Raising a lower bound a few operators at a time: one C=O bond of glyoxylic acid with its O1–C2 bond stretched to 1.60 Å

Glyoxylic acid (C₂H₂O₃, SMILES O=CC(=O)O, with its heavy atoms numbered from the left), with its O1–C2 bond stretched from 1.19 to 1.60 Å. We keep 4 electrons in 4 localized RHF/6-31G* orbitals, and freeze the other 34. Filled in the mean field: 1 = σ(O1–C2), 2 = π(O1–C2). Empty: 3 = π*(O1–C2), 4 = σ*(O1–C2).

Let a_p and b_p remove an up and a down electron from orbital p, and E_pq = a_p†a_q + b_p†b_q. Then H = Σ h_pq E_pq + ½ Σ (pq|rs) (E_pq E_rs − δ_qr E_ps) is defined by these rounded integrals, with h_pq = h_qp and (pq|rs) = (qp|rs) = (rs|pq). Any others are set to zero. That can drop small repulsion integrals, apart from their mean field, which we add to h. With that and the rounding, this H is only a model of the active space. Energies are in millihartree.
h11 = −2474, h22 = −2004, h33 = −1656, h44 = −1794, h14 = −217, h23 = −203
(11|11) = 691, (11|22) = 528, (11|33) = 495, (11|44) = 645, (22|22) = 548, (22|33) = 453, (22|44) = 531, (33|33) = 526, (33|44) = 505, (44|44) = 650
(12|12) = 42, (13|13) = 24, (14|14) = 192, (23|23) = 151, (24|24) = 26, (34|34) = 32
(11|14) = 35, (11|23) = 40, (22|14) = 96, (22|23) = 116, (33|14) = −38, (33|23) = −34, (44|14) = 55, (44|23) = 54
(12|13) = −6, (12|24) = 9, (12|34) = 32, (13|24) = 21, (13|34) = −14, (14|23) = 135

E₀ is the lowest energy of this finite-basis H for N↑ = 2 up and N↓ = 2 down electrons. Write u_p = a_p†a_p and d_p = b_p†b_p for the occupations. ⟨H⟩ is linear in the moments, the expectation values of normal-ordered products, which make up the reduced density matrices (RDMs). As H is real, we can take the state to be real, so that a product and its adjoint have the same moment. We also average every state over exchanging up and down, so that ⟨d1⟩ = ⟨u1⟩ and so on. Minimizing ⟨H⟩ over all values of the moments that meet a chosen set of necessary conditions is a semidefinite program, and gives a lower bound (the variational 2-RDM method, or bootstrap).

The N-representability conditions that we impose are:
- Sum rules: ⟨(N↑ − 2)X⟩ = ⟨(N↓ − 2)X⟩ = 0, where X is 1, a_p†a_q or b_p†b_q.
- Box bounds: a product of occupations has a moment between 0 and 1, and any other moment is within ±0.5.
- ⟨A†A⟩ ≥ 0 for each single operator A that is a product of one or two creators or annihilators.
- The square O†O has ⟨O†O⟩ ≥ 0 for every real combination O of the operators in a chosen basis, so that their moment matrix ⟨A†B⟩ is positive semidefinite. It has a block for each way of changing N↑ and N↓, up to exchanging them: a†a (with b†b and 1), a†b, aa, ba, a†a†, a†b†, a and a†. Complete blocks give the P (pair), Q (hole pair) and G (particle–hole) conditions.

This H is small enough to diagonalize, so we do that first. To make a trial state, we take the main kets of the exact lowest state, and optimize and round their amplitudes. This trial state, which we don't normalize, gives an upper bound. In its kets, pq creates the singlet pair a_p†b_q† + a_q†b_p†, and pp creates a_p†b_p†.
ψ = 100|11 22⟩ − 27|11 33⟩ − 14|11 23⟩ − 11|22 44⟩ − 6|14 23⟩ + 5|12 34⟩ + 5|33 44⟩ + 4|14 22⟩ − 3|11 44⟩ − 3|14 33⟩
Its energy is U ≈ −5794.907, and its correlation energy, counted from its first ket, is 106. The orbitals hold 1.94, 1.80, 0.20 and 0.06 electrons. By the gap we mean U minus the lower bound, and by a gain or loss a rise or fall of the lower bound. We also solve with complete blocks beforehand, and use that bound and E₀ to judge our progress and decide when to stop.

We start with the operators that come nearest to annihilating ψ, those whose ⟨A†A⟩ in ψ is under 0.2 times its average over all states with this number and spin:
Block a†a: a1†a2, a1†a3, a1†a4, a2†a4, u3, a3†a4, u4, b1†b2, b1†b3, b1†b4, b2†b4, d3, b3†b4, d4
Block a†b: all but a2†b1, a2†b3, a3†b1, a3†b2, a4†b1, a4†b2 and a4†b3
Block aa: all but a2a1 and a3a1
Block ba: all but b1a1, b2a1, b3a1, b1a2, b2a2, b1a3 and b3a3
Block a†a†: all but a2†a4† and a3†a4†
Block a†b†: all but a2†b2†, a2†b4†, a3†b3†, a3†b4†, a4†b2†, a4†b3† and a4†b4†
Block a: a3, a4
Block a†: a1†, a2†
The bound is then −7540.

At each step we look for single operators or small groups that would rule out the current minimizer, and shortlist them, mainly by cheap estimates that use ψ. We try each candidate by solving again, and keep the one that raises the bound most per operator. Those that we show or work through are picked afterwards: the winner, and a sample that favours large gains and violations. Choices are made before rounding, and ties or very near ties are broken arbitrarily. Gains, losses and computed bounds follow from the rounded gaps, so a very small gain or loss shows as zero. Moments, matrix entries, weights and other diagnostics are each rounded from unrounded values, so they can disagree in the last digits, or show as zero when small. Numbers are computed in floating point unless they are called proved. Proved bounds are rounded outwards, and the windows between them come from the printed numbers, as do percentages. By the minimizer we mean the optimal moments, taken near their analytic centre if they aren't unique.

The dual solution is a certificate: it writes ⟨H⟩ as the bound plus nonnegative terms, such as weighted squares. A term's slack is its value in ψ, so the slacks add up to the gap and show where the bound, or ψ, falls short. In a tight certificate, an operator's square can therefore have a large weight only if the operator nearly annihilates ψ. A certificate's split into squares isn't unique, so squares that we quote in different places can come from different splits. In tables, O combines the new operators, and perhaps some already in the basis, so that its square has a negative average at the minimizer.

Step 1. The gap is 1745. We try 52 candidates, and show 7.
Terms with most slack, taking at most one from each block: 600(0.5 − ⟨d3a2†a3⟩) has 278; 540(0.5 + ⟨a1†b3†b2a4⟩) has 278.
The off-diagonal moments that lower the minimizer's energy most, relative to ψ, are ⟨a2†a3⟩ = 0.5 (−0.09 in ψ; coefficient −812 in ⟨H⟩, counting every term with this moment), ⟨a1†b3†b2a4⟩ = −0.5 (0.01 in ψ; coefficient 540 in ⟨H⟩), ⟨a1†a3†a4a2⟩ = 0.5 (−0.03 in ψ; coefficient −412 in ⟨H⟩) and ⟨a1†b2†b3a4⟩ = −0.5 (−0.10 in ψ; coefficient 540 in ⟨H⟩).
add | O | ⟨O†O⟩ | in ψ | gain
u1 | a1†a4 + 0.4 u1 | −0.24 | 0.23 | 2
a2†a3, b3†b2 | a1†a4 + a2†a3 + 0.6 b3†b2 | −1.8 | 0.11 | 1130
a3†a2 | a1†a4 − u3 + 0.7 a3†a2 | −0.91 | 0.60 | 540
a3†a2, b2†b3 | a1†a4 + b2†b3 + 0.6 a3†a2 | −1.8 | 0.13 | 1130
a2†b3 | a1†b4 − a2†b3 | −1.0 | 0.05 | 364
b3a3 | b3a2 − b3a3 | −1.0 | 0.02 | 332
a2†b2† | a1†b1† + a2†b2† | −1.0 | 0.08 | 342
We keep a2†a3 and b3†b2. The new certificate has b3†b2 in the square of a1†a4 + 0.84 b1†b4 + 0.79 b3†b2 + 0.56 a2†a3 + …, with weight 340, and its cross terms with b3†b2 supply all of the coefficient −456 of ⟨a1†a2†a4a3⟩ in ⟨H⟩.

Step 2. The gap is 615. We try 49 candidates, and show 9.
Terms with most slack: 384(0.5 + ⟨a1†b1†b4a4⟩) has 151; the square of a1†a4 + 0.82 b3†b2 + 0.76 b1†b4 + 0.51 a2†a3 + … with weight 309 has 102; 166(0.5 + ⟨d2a2†a3⟩) has 62.
(a) The minimizer has ⟨a1†a4⟩ = −0.50 (0.06 in ψ; coefficient −868 in ⟨H⟩), ⟨a1†b1†b4a4⟩ = −0.5 (−0.11 in ψ; coefficient 384 in ⟨H⟩), ⟨u1⟩ = 0.95, ⟨u4⟩ = 0.05, ⟨u1u4⟩ = 0 and ⟨d4a1†a4⟩ = 0.01. For O = u4 + b1†b4 + 0.8 a4†a1,
⟨O†O⟩ = ⟨u4⟩ + [⟨u4⟩ − ⟨u1u4⟩] + 0.64[⟨u1⟩ − ⟨u1u4⟩] + 2⟨d4a1†a4⟩ + 1.6⟨a1†a4⟩ + 1.6⟨a1†b1†b4a4⟩ = 0.05 + 0.05 + 0.61 + 0.02 − 0.80 − 0.80 = −0.87, against 0.59 in ψ.
Adding a4†a1 would constrain ⟨a1†b1†b4a4⟩, whose box-bound term has slack 151. It gains 152.
(b) The minimizer has ⟨a1†b3†b4a2⟩ = −0.5 (−0.02 in ψ; coefficient 128 in ⟨H⟩), ⟨u2d3⟩ = 0.50 (0.03 in ψ), ⟨u3⟩ = 0.50 and ⟨u1d4⟩ = 0.03. For O = a1†b4 − a2†b3,
⟨O†O⟩ = [⟨u4⟩ − ⟨u1d4⟩] + [⟨u3⟩ − ⟨u2d3⟩] + 2⟨a1†b3†b4a2⟩ = 0.02 + 0.00 − 1.00 = −0.98, against 0.05 in ψ.
Adding a2†b3 would constrain ⟨d2a2†a3⟩ and ⟨a1†b3†b4a2⟩, whose box-bound terms have slack 62 + 62 = 124. It gains 163.
(c) The minimizer has ⟨a3†b3†b4a4⟩ = −0.5 (0.01 in ψ; coefficient 64 in ⟨H⟩), ⟨u3d3⟩ = 0 and ⟨u4d4⟩ = 0.03. For O = b3a3 + b4a4,
⟨O†O⟩ = ⟨u3d3⟩ + ⟨u4d4⟩ + 2⟨a3†b3†b4a4⟩ = 0.00 + 0.03 − 1.00 = −0.97, against 0.09 in ψ.
Adding b3a3 would constrain ⟨a3†b3†b4a4⟩, whose box-bound term has slack 32. It gains 109.
Gains from other candidates: a2†a1 → 97; b4†b1 → 151; b4†b2 → 54; b2a2 → 131; a3†a4† → 1; a2†b2† → 160.
We keep a2†b3, which moves an electron from π*(O1–C2) to π(O1–C2) and flips its spin.

Step 3. The gap is 452. We try 44 candidates, and show 7.
Terms with most slack: 384(0.5 + ⟨a1†b1†b4a4⟩) has 151; the square of a1†a4 + 0.73 b1†b4 + 0.73 b3†b2 + 0.51 a2†a3 + … with weight 365 has 77.
Off the diagonal, the energy is lowered most by ⟨d2a1†a4⟩ = −0.5 (0.04 in ψ; coefficient 384 in ⟨H⟩), ⟨a1†b1†b4a4⟩ = −0.5 (−0.11 in ψ; coefficient 384 in ⟨H⟩) and ⟨d2a2†a3⟩ = −0.44 (−0.13 in ψ; coefficient 464 in ⟨H⟩).
The minimizer has ⟨a1†b1†b3a3⟩ = −0.5 (0.00 in ψ; coefficient 48 in ⟨H⟩), ⟨u3⟩ = 0.5 (0.10 in ψ), ⟨u1d1⟩ = 0.61 (0.95 in ψ), ⟨u1⟩ = 0.80 and ⟨u3d3⟩ = 0. For O = a1†b1† + a3†b3†,
⟨O†O⟩ = [1 − 2⟨u1⟩ + ⟨u1d1⟩] + [1 − 2⟨u3⟩ + ⟨u3d3⟩] + 2⟨a1†b1†b3a3⟩ = 0.01 + 0.00 − 1.00 = −0.99, against 0.88 in ψ.
Adding a3†b3† would constrain ⟨a1†b1†b3a3⟩, whose box-bound term has slack 24. It gains 42.
Other candidates:
add | O | ⟨O†O⟩ | in ψ | gain
a4†a1 | b1†b4 + 0.6 a4†a1 + 0.4 a2†a3 | −0.24 | 0.25 | 151
b4†b1 | a1†a4 + 0.5 b3†b2 + 0.5 b4†b1 | −0.30 | 0.31 | 157
b2a2 | b2a2 + b4a4 | −1.0 | 0.83 | 50
b3a3 | b3a3 + b4a4 | −1.0 | 0.09 | 32
a2†b2† | a1†b1† + a2†b2† | −1.0 | 0.08 | 60
a2†b2†, a3†b3†, a4†b4† | a1†b1† + 0.8 a2†b2† + 0.8 a3†b3† + 0.7 a4†b4† | −3.1 | 0.61 | 240
We keep b4†b1, which moves an electron from σ(O1–C2) to σ*(O1–C2).

Step 4. The gap is 294.6. We try 44 candidates, and show 10.
Slack in each block or other part of the certificate, leaving out any that rounds to zero: box bounds 169, single operators 19, a†a 82, a†b 11, aa 1, ba 7, a†b† 6.
Terms with most slack: the square of a1†a4 + 0.84 b1†b4 + 0.61 b3†b2 + 0.54 a2†a3 + … with weight 400 has 62; 84(0.5 + ⟨a1†b1†b2a2⟩) has 42.
(a) The minimizer has ⟨a3†b3†b4a4⟩ = −0.5 (0.01 in ψ; coefficient 64 in ⟨H⟩), ⟨u3d3⟩ = 0 and ⟨u4d4⟩ = 0.03. For O = b3a3 + b4a4,
⟨O†O⟩ = ⟨u3d3⟩ + ⟨u4d4⟩ + 2⟨a3†b3†b4a4⟩ = 0.00 + 0.03 − 1.00 = −0.97, against 0.09 in ψ.
Adding b3a3 would constrain ⟨a3†b3†b4a4⟩, whose box-bound term has slack 32. It gains 39.3.
(b) The minimizer has ⟨a1†b1†b3a3⟩ = −0.5 (0.00 in ψ; coefficient 48 in ⟨H⟩), ⟨u3⟩ = 0.5 (0.10 in ψ), ⟨u1⟩ = 0.84 and ⟨u1d1⟩ = 0.70. For O = a1†b1† + a3†b3†,
⟨O†O⟩ = [1 − 2⟨u1⟩ + ⟨u1d1⟩] + [1 − 2⟨u3⟩ + ⟨u3d3⟩] + 2⟨a1†b1†b3a3⟩ = 0.02 + 0.00 − 1.00 = −0.98, against 0.88 in ψ.
Adding a3†b3† would constrain ⟨a1†b1†b3a3⟩, whose box-bound term has slack 24. It gains 41.7.
(c) The minimizer has ⟨a1†b1†b2a2⟩ = −0.5 (0.00 in ψ; coefficient 84 in ⟨H⟩), ⟨u2d2⟩ = 0 (0.87 in ψ) and ⟨u2⟩ = 0.5. For O = a1†b1† + a2†b2†,
⟨O†O⟩ = [1 − 2⟨u1⟩ + ⟨u1d1⟩] + [1 − 2⟨u2⟩ + ⟨u2d2⟩] + 2⟨a1†b1†b2a2⟩ = 0.02 + 0.00 − 1.00 = −0.98, against 0.08 in ψ.
Adding a2†b2† would constrain ⟨a1†b1†b2a2⟩, whose box-bound term has slack 42. It gains 61.0.
Gains from other candidates: u1 → 15.2; a2†a1 → 44.5; b4†b2 → 54.6; a2†b1 → 51.6; a3†b2 → 32.8; b1a1, b2a2 and b3a3 → 133.2; b2a2 → 44.5.
We keep a2†b2†, which puts a pair into π(O1–C2). The new certificate has a2†b2† in the square of a2†b2† + 0.42 a2†b3† + 0.42 a3†b2† + 0.22 a1†b1† + …, with weight 195, and its cross terms with a2†b2† supply all of the coefficient 84 of ⟨a1†b1†b2a2⟩ in ⟨H⟩.

Step 5. The gap is 233.6. We try 45 candidates, and show 13.
(a) The minimizer has ⟨a3†b3†b4a4⟩ = −0.5 (0.01 in ψ; coefficient 64 in ⟨H⟩), ⟨u3d3⟩ = 0 and ⟨u4d4⟩ = 0.03. For O = b3a3 + b4a4,
⟨O†O⟩ = ⟨u3d3⟩ + ⟨u4d4⟩ + 2⟨a3†b3†b4a4⟩ = 0.00 + 0.03 − 1.00 = −0.97, against 0.09 in ψ.
Adding b3a3 would constrain ⟨a3†b3†b4a4⟩, whose box-bound term has slack 32. It gains 36.6.
(b) The minimizer has ⟨a1†b2†b4a3⟩ = −0.5 (−0.04 in ψ; coefficient 84 in ⟨H⟩), ⟨u1u3⟩ = 0.43 (0.09 in ψ), ⟨u2⟩ = 0.5 (0.90 in ψ), ⟨u3⟩ = 0.5 and ⟨u2u4⟩ = 0.05. For O = b1†b3 + 0.7 a4†a2,
⟨O†O⟩ = [⟨u3⟩ − ⟨u1u3⟩] + 0.49[⟨u2⟩ − ⟨u2u4⟩] + 1.4⟨a1†b2†b4a3⟩ = 0.07 + 0.22 − 0.70 = −0.41, against 0.38 in ψ.
Adding a4†a2 would constrain ⟨a1†b2†b4a3⟩ and ⟨a2†b2†b4a4⟩, whose box-bound terms have slack 38 + 25 = 63. It gains 55.9.
Gains from other candidates: a3†a1 → 53.8; a3†a1 and a4†a2 → 82.0; b3†b1 → 53.8; b4†b2 → 55.9; b4†b3 → 31.3; a3†b2 → 41.3; a4†b3 → 33.1; b3a1 → 2.6; a2†b4† → 6.7; a3†b3† → 44.4; a4†b4† → 28.3.
We keep a4†a2, which moves an electron from π(O1–C2) to σ*(O1–C2). The new certificate has a4†a2 in the square of b1†b3 + 0.62 b2†b4 − 0.59 b3†b4 + 0.4 a4†a2 + …, with weight 104, and its cross terms with a4†a2 supply all of the coefficient 84 of ⟨a1†b2†b4a3⟩ in ⟨H⟩.

Step 6. The gap is 177.7. We try 37 candidates, and show 7.
Slack by part: box bounds 64, single operators 8, a†a 82, a†b 6, aa 1, ba 5, a†a† 1, a†b† 11.
Terms with most slack: the square of a1†a4 + 0.91 b1†b4 + 0.61 b3†b2 + 0.58 a2†a3 + … with weight 394 has 54; 64(0.5 + ⟨a3†b3†b4a4⟩) has 32.
Off the diagonal, the energy is lowered most by ⟨a2†b3†b2a3⟩ = −0.27 (0.03 in ψ; coefficient 302 in ⟨H⟩), ⟨a1†b1†b4a4⟩ = −0.25 (−0.11 in ψ; coefficient 384 in ⟨H⟩), ⟨d2a2†a3⟩ = −0.23 (−0.13 in ψ; coefficient 464 in ⟨H⟩) and ⟨a1†b3†b2a4⟩ = −0.07 (0.01 in ψ; coefficient 540 in ⟨H⟩).
The minimizer has ⟨a3†b3†b4a4⟩ = −0.5 (0.01 in ψ; coefficient 64 in ⟨H⟩), ⟨u3⟩ = 0.32, ⟨u4⟩ = 0.12 and ⟨u3u4⟩ = 0.09. For O = b3†b4 + 0.8 a4†a3,
⟨O†O⟩ = [⟨u4⟩ − ⟨u3u4⟩] + 0.64[⟨u3⟩ − ⟨u3u4⟩] + 1.6⟨a3†b3†b4a4⟩ = 0.03 + 0.15 − 0.80 = −0.62, against 0.10 in ψ.
Adding a4†a3 gains 34.3.
Other candidates:
add | O | ⟨O†O⟩ | in ψ | gain
a3†a1 | b1†b3 + 0.6 a3†a1 | −0.27 | 0.32 | 26.1
d2 | b1†b4 + 0.9 a2†a3 − 0.6 u3 + 0.6 b3†b2 + 0.5 d2 | −0.13 | 0.26 | 6.2
a4†b3 | a3†b4 − 0.8 a4†b3 | −0.60 | 0.080 | 29.3
b3a3 | b3a3 + b4a4 | −1.0 | 0.09 | 36.9
a3†b3† | a1†b1† + 0.7 a3†b3† | −0.47 | 0.44 | 33.6
a4†b3† | a2†b1† + 0.9 a1†b2† + 0.5 a4†b3† | −0.13 | 0.14 | 2.1
We keep b3a3, which takes a pair from π*(O1–C2).

Step 7. The gap is 140.8. We try 35 candidates.
As a check, we then solve for each operator not yet in block a†a, with these gains: the constant → 3.6; u1 → 1.2; a2†a1 → 4.0; u2 → 6.6; a3†a1 → 25.6; a3†a2 → 31.6; a4†a1 → 22.7; a4†a3 → 2.9; d1 → 4.8; b2†b1 → 4.9; d2 → 4.0; b2†b3 → 16.4; b3†b1 → 19.8; b4†b2 → 0.4; b4†b3 → 3.1.
And for each not yet in block a†b: a2†b1 → 2.0; a3†b1 → 20.3; a3†b2 → 8.3; a4†b1 → 2.4; a4†b2 → 1.7; a4†b3 → 0.0.
And for each not yet in block aa: a2a1 → 0.0; a3a1 → 1.1.
And for each not yet in block ba: b1a1 → 26.8; b2a1 → 3.5; b3a1 → 0.1; b1a2 → 3.5; b2a2 → 11.2; b1a3 → 0.1.
And for each not yet in block a†a†: a2†a4† → 1.1; a3†a4† → 0.0.
And for each not yet in block a†b†: a2†b4† → 0.7; a3†b3† → 30.2; a3†b4† → 5.9; a4†b2† → 0.7; a4†b3† → 5.9; a4†b4† → 6.7.
The best of these is also the best of our candidates. We keep a3†a2, which moves an electron from π(O1–C2) to π*(O1–C2).

If a square averages to −v at the minimizer, forcing it up to zero should raise the bound by about kv²/2, where k is its stiffness. A new operator often gains more than that, since it allows other squares too. One extra solve gives the stiffness of every square: 1/k = gᵀ(∇²Φ)⁻¹g, where g is the gradient of that average with respect to the independent moments, and Φ = −μ Σ log det is the interior-point solver's barrier, summed over the blocks and scalar inequalities, at the central path's point with μ = gap/200. These estimates can be a poor guide, so we leave them out at steps where box bounds account for much of the gap.

Step 8. The gap is 109.2. We try 38 candidates, and show 7.
Terms with most slack: the square of b1†b4 + 0.86 a2†a3 + 0.6 b3†b2 + 0.43 a1†a4 + … with weight 283 has 33; 48(0.5 + ⟨a1†b1†b3a3⟩) has 24.
Off the diagonal, the energy is lowered most by ⟨d2a2†a3⟩ = −0.28 (−0.13 in ψ; coefficient 464 in ⟨H⟩), ⟨a2†b3†b2a3⟩ = −0.16 (0.03 in ψ; coefficient 302 in ⟨H⟩), ⟨d2a1†a4⟩ = −0.10 (0.04 in ψ; coefficient 384 in ⟨H⟩) and ⟨a1†b1†b4a4⟩ = −0.21 (−0.11 in ψ; coefficient 384 in ⟨H⟩).
The minimizer has ⟨a1†b1†b3a3⟩ = −0.5 (0.00 in ψ; coefficient 48 in ⟨H⟩), ⟨u1⟩ = 0.91, ⟨u3⟩ = 0.25, ⟨u1d1⟩ = 0.86 and ⟨u3d3⟩ = 0.03. For O = a1†b1† + 0.6 a3†b3†,
⟨O†O⟩ = [1 − 2⟨u1⟩ + ⟨u1d1⟩] + 0.36[1 − 2⟨u3⟩ + ⟨u3d3⟩] + 1.2⟨a1†b1†b3a3⟩ = 0.04 + 0.19 − 0.60 = −0.37, against 0.32 in ψ.
Adding a3†b3† would give the enlarged matrix the lowest eigenvalue −0.48, whose eigenvector's square has stiffness 630, which suggests a gain of 73. It gains 42.2.
Other candidates:
add | lowest eigenvector of the enlarged matrix | eigenvalue −v | eigenvector's square in ψ | k | kv²/2 | gain
a3†a1 | 0.8 b1†b3 + 0.5 a3†a1 + 0.3 b2†b4 + 0.2 a4†a2 + … | −0.26 | 0.19 | 3400 | 115 | 24.2
d1 | 0.6 a2†a3 + 0.4 b1†b4 + 0.4 b3†b2 + 0.4 d1 + … | −0.11 | 0.12 | 1200 | 7.3 | 12.2
b2†b1 | 0.6 b3†b4 + 0.5 a3†a4 + 0.4 b2†b1 − 0.3 b2†b4 + … | −0.031 | 0.020 | 3200 | 1.5 | 2.6
b1a1 | 0.8 b3a3 + 0.4 b1a1 + 0.4 b4a4 − 0.06 b3a2 + … | −0.26 | 0.18 | 3700 | 125 | 25.0
b2a1 | 0.7 b4a3 + 0.6 b3a4 + 0.3 b2a1 + 0.2 b2a4 + … | −0.044 | 0.039 | 1800 | 1.7 | 1.6
b2a2 | 0.5 b2a2 + 0.5 b3a3 + 0.4 b3a2 + 0.4 b2a3 + … | −0.29 | 0.071 | 660 | 28 | 24.5
We keep a3†b3†, which puts a pair into π*(O1–C2). To see why a2†b2† and a3†b3† go together, note that a2†b2†|11 33⟩ = a3†b3†|11 22⟩. These kets have amplitudes −27 and 100 in ψ, so they cancel in a2†b2† + 0.27 a3†b3†. Its square averages to 0.0018 in ψ, against 0.067 for a2†b2† alone. The new certificate has a3†b3† in the square of a2†b2† + 0.54 a3†b3† + 0.5 a1†b1† − 0.48 a2†b3† + …, with weight 89, and its cross terms with a3†b3† supply all of the coefficient 48 of ⟨a1†b1†b3a3⟩ in ⟨H⟩.

Step 9. The gap is 67.0. We try 39 candidates.
Off the diagonal, the energy is lowered most by ⟨d2a1†a4⟩ = −0.08 (0.04 in ψ; coefficient 384 in ⟨H⟩), ⟨a1†b1†b4a4⟩ = −0.22 (−0.11 in ψ; coefficient 384 in ⟨H⟩), ⟨a1†a2†a4a3⟩ = 0.11 (0.05 in ψ; coefficient −456 in ⟨H⟩) and ⟨a1†b3†b2a4⟩ = −0.03 (0.01 in ψ; coefficient 540 in ⟨H⟩).
As a check, we then solve for each operator not yet in block a†a, with these gains: the constant → 5.2; u1 → 2.9; a2†a1 → 6.9; u2 → 7.8; a3†a1 → 3.4; a4†a1 → 18.5; a4†a3 → 8.0; d1 → 5.2; b2†b1 → 6.8; d2 → 5.9; b2†b3 → 12.6; b3†b1 → 1.3; b4†b2 → 0.3; b4†b3 → 8.5.
And for each not yet in block a†b: a2†b1 → 1.4; a3†b1 → 0.6; a3†b2 → 2.0; a4†b1 → 3.4; a4†b2 → 2.1; a4†b3 → 0.9.
And for each not yet in block aa: a2a1 → 0.0; a3a1 → 2.7.
And for each not yet in block ba: b1a1 → 3.3; b2a1 → 0.8; b3a1 → 1.3; b1a2 → 0.8; b2a2 → 7.8; b1a3 → 1.3.
And for each not yet in block a†a†: a2†a4† → 2.7; a3†a4† → 0.0.
And for each not yet in block a†b†: a2†b4† → 3.2; a3†b4† → 4.5; a4†b2† → 3.2; a4†b3† → 4.5; a4†b4† → 8.0.
The best of these is also the best of our candidates. We keep a4†a1, which moves an electron from σ(O1–C2) to σ*(O1–C2). Note that b1†b4|22 44⟩ = a4†a1|11 22⟩. These kets have amplitudes −11 and 100 in ψ, so they cancel in b1†b4 + 0.11 a4†a1. Its square averages to 0.017 in ψ, against 0.028 for b1†b4 alone. The new certificate has a4†a1 in the square of b1†b4 + 0.43 a1†a4 + 0.43 a2†a3 + 0.18 a4†a1 + …, with weight 562, and its cross terms with a4†a1 supply 208 of the coefficient 384 of ⟨a1†b1†b4a4⟩ in ⟨H⟩.

Step 10. The gap is 48.5. We try 35 candidates, and show 9.
Terms with most slack: the square of b1†b4 + 0.75 a1†a4 + 0.5 a2†a3 − 0.33 u3 + … with weight 461 has 11; the square of a2†b3† + a3†b2† − 0.3 a3†b3† − 0.14 a1†b1† + … with weight 111 has 5; the square of b3a3 − 0.38 b3a2 − 0.38 b2a3 + 0.33 b4a4 + … with weight 97 has 3.1.
(a) The minimizer has ⟨a1†b2†b4a3⟩ = −0.18 (−0.04 in ψ; coefficient 84 in ⟨H⟩) and ⟨d2a2†a3⟩ = −0.141 (−0.126 in ψ; coefficient 464 in ⟨H⟩). For A = a2†b2, B = a2†b3 and C = a4†b1,
⟨A†A⟩ = ⟨u2⟩ − ⟨u2d2⟩ = 0.027
⟨A†B⟩ = ⟨a2†a3⟩ − ⟨d2a2†a3⟩ = 0.0368, ⟨B†B⟩ = ⟨u3⟩ − ⟨u2d3⟩ = 0.061
⟨A†C⟩ = −⟨a1†b2†b4a2⟩ = 0.015, ⟨B†C⟩ = −⟨a1†b2†b4a3⟩ = 0.175, ⟨C†C⟩ = ⟨u1⟩ − ⟨u1d4⟩ = 0.91
So O = A − B + 0.2C has ⟨O†O⟩ = −0.013, against 0.050 in ψ.
Adding a4†b1 would give eigenvalue −0.015 and stiffness 7900, so we expect 0.9. It gains 2.0.
(b) The minimizer has ⟨a1†a3†a4a2⟩ = −0.072 (−0.03 in ψ; coefficient −412 in ⟨H⟩), ⟨u3u4⟩ = 0.06 (0.01 in ψ), ⟨u2⟩ = 0.90, ⟨u3⟩ = 0.10 and ⟨u1u2⟩ = 0.89. For O = b1†b2 + 0.8 b4†b3,
⟨O†O⟩ = [⟨u2⟩ − ⟨u1u2⟩] + 0.64[⟨u3⟩ − ⟨u3u4⟩] + 1.6⟨a1†a3†a4a2⟩ = 0.010 + 0.026 − 0.115 = −0.079, against 0.034 in ψ.
Adding b4†b3 would give eigenvalue −0.076 and stiffness 2700, so we expect 7.8. It gains 10.0.
(c) The minimizer has ⟨u3d3⟩ = 0.02 (0.07 in ψ), ⟨a2†b2†b4a4⟩ = −0.13 (−0.03 in ψ; coefficient 52 in ⟨H⟩), ⟨a3†b3†b4a4⟩ = −0.020 (0.007 in ψ; coefficient 64 in ⟨H⟩), ⟨u2d2⟩ = 0.87, ⟨u4d4⟩ = 0.03 and ⟨a2†b2†b3a3⟩ = −0.24. For O = b3a3 + 0.6 b4a4 + 0.3 b2a2,
⟨O†O⟩ = ⟨u3d3⟩ + 0.36⟨u4d4⟩ + 0.09⟨u2d2⟩ + 1.2⟨a3†b3†b4a4⟩ + 0.6⟨a2†b2†b3a3⟩ + 0.36⟨a2†b2†b4a4⟩ = 0.020 + 0.011 + 0.078 − 0.024 − 0.144 − 0.047 = −0.106, against 0.005 in ψ.
Adding b2a2 would give eigenvalue −0.10 and stiffness 1400, so we expect 7.0. It gains 8.1.
Gains from other candidates: a3†a1 → 3.1; a4†a3 → 9.8; b2†b1 → 8.6; a2†a4† → 5.4; a4†b3† → 4.9; a4†b4† → 5.0.
We keep b4†b3, which moves an electron from π*(O1–C2) to σ*(O1–C2). The new certificate has b4†b3 in the square of b1†b2 + 0.61 b4†b3 + 0.41 a1†a2 − 0.36 a1†a3 + …, with weight 129, and its cross terms with b4†b3 supply 65 of the coefficient 128 of ⟨a1†b3†b4a2⟩ in ⟨H⟩.

Steps 11 to 15, showing only what we keep:
step | gap | add | O | ⟨O†O⟩ | in ψ | gain
11 | 38.5 | b2a2 | b3a3 + 0.3 b2a2 | −0.059 | 0.0016 | 8.6
12 | 29.86 | u2, b2†b3 | b1†b4 + 0.7 b2†b3 + 0.3 a2†a3 + 0.3 a3†a2 + 0.3 a4†a1 + 0.2 u2 | −0.026 | 0.062 | 10.10
13 | 19.76 | a4†a3 | a1†a2 + 0.6 a4†a3 + 0.3 b4†b3 + 0.1 a4†a2 | −0.024 | 0.011 | 3.37
14 | 16.39 | b1a1 | b4a4 + 0.2 b1a1 | −0.019 | 0.0091 | 2.41
15 | 13.98 | a3†b2, a4†b1 | a1†b4 + 0.9 a2†b3 − 0.4 a3†b2 − 0.2 a4†b1 | −0.11 | 0.014 | 3.69

With 18 operators added, the bound is −5805.20 and the gap is 10.29. We stop here to keep the program small.

Gains from completing one block: a†a → 3.03; a†b → 0.69; aa → 0.00; ba → 0.35; a†a† → 0.00; a†b† → 2.34.
Completing every block, which gives all of P, Q and G, would leave a gap of 5.82. Adding the T1 and T2 conditions as well, ⟨O†O + OO†⟩ ≥ 0 for every cubic O, would leave 1.135.

The sum-of-squares certificate for the conditions that we chose, rounded to rational numbers and verified in exact arithmetic, proves E₀ ≥ −5805.20. These are some of its main squares:
weight | operator | slack
533 | b1†b4 + 0.49 b2†b3 + 0.48 a1†a4 + 0.37 a2†a3 + … | 3.0
196 | a1†a4 − 0.44 b2†b3 − 0.2 a2†a3 + 0.2 u4 + … | 0.6
166 | a1†a2 + 0.54 a4†a3 + 0.42 b4†b3 + 0.4 b1†b2 + … | 1.1
129 | a2†b2† + 0.37 a2†b3† + 0.37 a3†b2† + 0.3 a1†b1† + … | 1.0
113 | a1†b4 + 0.52 a4†b4 + 0.41 a2†b3 + 0.2 a3†b3 + … | 0.2
71 | b4a4 + 0.72 b3a3 − 0.38 b1a4 + 0.23 b2a2 + … | 0.3
Since b1†b4 puts an electron into the nearly full σ(O1–C2), it nearly annihilates ψ, and its square averages to only 0.028 there.
Since a1†a4 puts an electron into the nearly full σ(O1–C2), it nearly annihilates ψ, and its square averages to only 0.028 there.
Note that b3a3|11 33⟩ = b2a2|11 22⟩. These kets have amplitudes −27 and 100 in ψ, so they cancel in b3a3 + 0.27 b2a2. Its square averages to 0.0010 in ψ, against 0.066 for b3a3 alone.

With the trial state, we have proved −5805.20 ≤ E₀ ≤ −5794.90, a window of 10.30, or 10% of ψ's correlation energy. Our earlier diagonalization gave E₀ ≈ −5795.54, so the lower bound is off by 9.66 and the upper by 0.64.